Weighted clusters for the transverse-field Ising antiferromagnet on the hexaboride net, J = (1, 1), h = 1.2

Spins 1/2 with Pauli matrices X, Y, Z sit on the infinite hexaboride net (octahedra joined into a cubic array). Its 3D cell has six sites (A1 to A6), and A3(1,0,0) is A3 shifted by (1,0,0) cells. Each cell's 15 bonds form two symmetry classes:
class 1, J₁ = 1: A1–A2, A1–A4, A1–A5, A1–A6, A2–A3, A2–A4, A2–A6, A3–A4, A3–A5, A3–A6, A4–A5, A5–A6 (making octahedra)
class 2, J₂ = 1: A1–A3(1,0,0), A2–A5(0,−1,0), A4–A6(0,0,1) (making dimers)
H = Σ J ZᵢZⱼ − h Σ Xᵢ counts each bond once, with h = 1.2. Bound the ground-state energy per site, e.

Bounds are rounded outwards (lower ones down, upper ones up). Gaps and percentages come from the printed numbers.

Let z₁, z₂ be the means of ⟨ZZ⟩ over each class and x that of ⟨X⟩ over the sites. Then e = 2z₁ + 0.5 z₂ − 1.2 x. A site's X term anticommutes with its half of its bonds, of norm 2.5. Their squares add, so e ≥ −√(1.2² + 2.5²) ≥ −2.7731.

Any state bounds e from above. These repeat a unit along the given cell vectors, perhaps with commuting or disjoint gates on top, so that interval arithmetic can evaluate them on the infinite lattice.
optimized unit | repeated by | e ≤
twelve unentangled spins | (1,1,0) (1,0,1) (0,1,1) | −1.5700
twelve spins with 30 commuting gates exp(−iθSᶻSᶻ), one a bond, in local axes | (1,1,0) (1,0,1) (0,1,1) | −1.6224
two 12-site clusters | (1,0,1) (1,0,−1) (0,2,0) | −1.6130
one 12-site cluster joined by three 4-site gates | (1,1,0) (1,0,1) (0,1,1) | −1.6328

For Anderson's cluster bound, spread one cell's total couplings, 12 for z₁, 3 for z₂ and −7.2 for x, over the matching terms in a cluster, to make an operator W. Averaged over its symmetry copies, ⟨W⟩ = 6e in the ground state, so e ≥ λ/6 for its lowest eigenvalue λ. The weights can be tuned, and other terms added with weights that cancel over equivalent places, since neither changes that average. These are six of 43 clusters tried with tuned weights, each the best trade-off of bound and simplicity in its size range, except IV, picked as a weaker contrast:
I, A1 with four of its five neighbours: A1, A3(1,0,0), A2, A4, A6
II, A1 with its five neighbours and one further site: A1, A2, A4, A5, A6, A3, A3(1,0,0)
III, a class-1 triangle with its six neighbours: A1, A2, A6, A3, A4, A5, A3(1,0,0), A4(0,0,−1), A5(0,−1,0)
IV, a class-2 bond with its eight neighbours: A1, A3(1,0,0), A2, A4, A5, A6, A2(1,0,0), A4(1,0,0), A5(1,0,0), A6(1,0,0)
V, A1 with its five neighbours and five further sites: A1, A2, A4, A5, A6, A3, A3(1,0,0), A2(0,1,0), A4(0,0,−1), A5(0,−1,0), A6(0,0,1)
VI, a class-1 square with its six neighbours and two further sites: A1, A2, A3, A5, A4, A6, A4(0,0,−1), A6(0,0,1), A1(−1,0,0), A2(0,1,0), A3(1,0,0), A5(0,−1,0)

The table has certified lower bounds on e, with the number of free weights in brackets. The gap is from a row's best bound to the best trial state's energy, relative to that energy's magnitude, 1.6328.
cluster | sites | bonds by class | equal weights | tuned weights | added pair terms | added three-site terms | gap | seconds
I | 5 | 5+1 | −1.9693 | −1.7582 (5) | −1.7290 (12) | −1.7243 (30) | 5.6% | 0.2
II | 7 | 12+1 | −1.7961 | −1.7164 (5) | −1.6960 (12) | −1.6921 (36) | 3.6% | 0.6
III | 9 | 12+3 | −1.7298 | −1.6886 (4) | −1.6848 (11) | −1.6843 (66) | 3.2% | 2
IV | 10 | 16+1 | −1.9004 | −1.7012 (2) | −1.6983 (4) | −1.6966 (11) | 3.9% | 1
V | 11 | 12+5 | −1.7360 | −1.6753 (7) | −1.6698 (31) | −1.6692 (187) | 2.2% | 43
VI | 12 | 12+6 | −1.7430 | −1.6691 (1) | none free | not run | 2.2% | 2
On VI, tuned weights close 67% of the gap from −1.7430 and added pair terms none. The 9 sites of III beat the 10 of IV by 0.0123.

Number the sites of VI from 1 to 12. Each row's terms share its weight evenly.
for | terms | equal weight | mean in a ground state of that W | tuned weight
z₁ | 1–2, 1–4, 1–5, 1–6, 2–3, 2–5, 2–6, 3–4, 3–5, 3–6, 4–5, 4–6 | 12 | −0.309 | 12
z₂ | 1–11, 2–12, 3–9, 4–10, 5–8, 6–7 | 3 | −0.484 | 3
x | 1, 2, 3, 4, 5, 6 | −3.6 | 0.605 | −6.3
x | 7, 8, 9, 10, 11, 12 | −3.6 | 0.866 | −0.9
Equal weights let x be 0.605 on site 1 but 0.866 on the equivalent site 7. Tuning gives these two terms the weights −1.1 and −0.15, and both means become 0.662 in a mixture of the tuned W's lowest states. With these rounded weights, interval Cholesky factorization proves W ≥ −10.0147, so e ≥ −1.6692. The table's −1.6691 comes from a separate certificate, with the weights tuned to seven decimals.

The best lower bound is the table's entry for VI with tuned weights, whose certificate isn't printed. So −1.6691 ≤ e ≤ −1.6328, which is 0.0628 to 0.0991 below the unentangled state's −1.5700. Diagonalizing 12 sites with periods (1,1,0) (1,0,1) (0,1,1) gives an uncertified −1.6671.
uncertified mean | optimum of cluster VI | best trial state | difference × coefficient in e
z₁ | −0.2833 | −0.2833 | 0.0000
z₂ | −0.6152 | −0.6081 | 0.0036
x | 0.6624 | 0.6352 | 0.0326
The last column adds up to 0.0362, which differs from cluster VI's gap of 0.0363 owing to rounding.

Retuning cluster V, without added terms, at other values of h gives these bounds, beside its uncertified means:
h | e ≥ | z₁ | z₂ | x
0.45 | −1.2676 | −0.33 | −0.87 | 0.40
0.7 | −1.3812 | −0.32 | −0.78 | 0.51
0.95 | −1.5183 | −0.30 | −0.70 | 0.59
1.45 | −1.8504 | −0.26 | −0.54 | 0.73
1.7 | −2.0416 | −0.23 | −0.46 | 0.79
2.2 | −2.4608 | −0.18 | −0.34 | 0.88
Used as a trial state at another h, the original ground state has energy e + (−x)(h − 1.2), which can't be below that row's bound. Since e ≤ −1.6328, h = 1.7 gives x ≤ (−2.0416 + 1.6328)/(−0.5) ≤ 0.818 and h = 0.7 gives x ≥ (−1.3812 + 1.6328)/0.5 ≥ 0.503.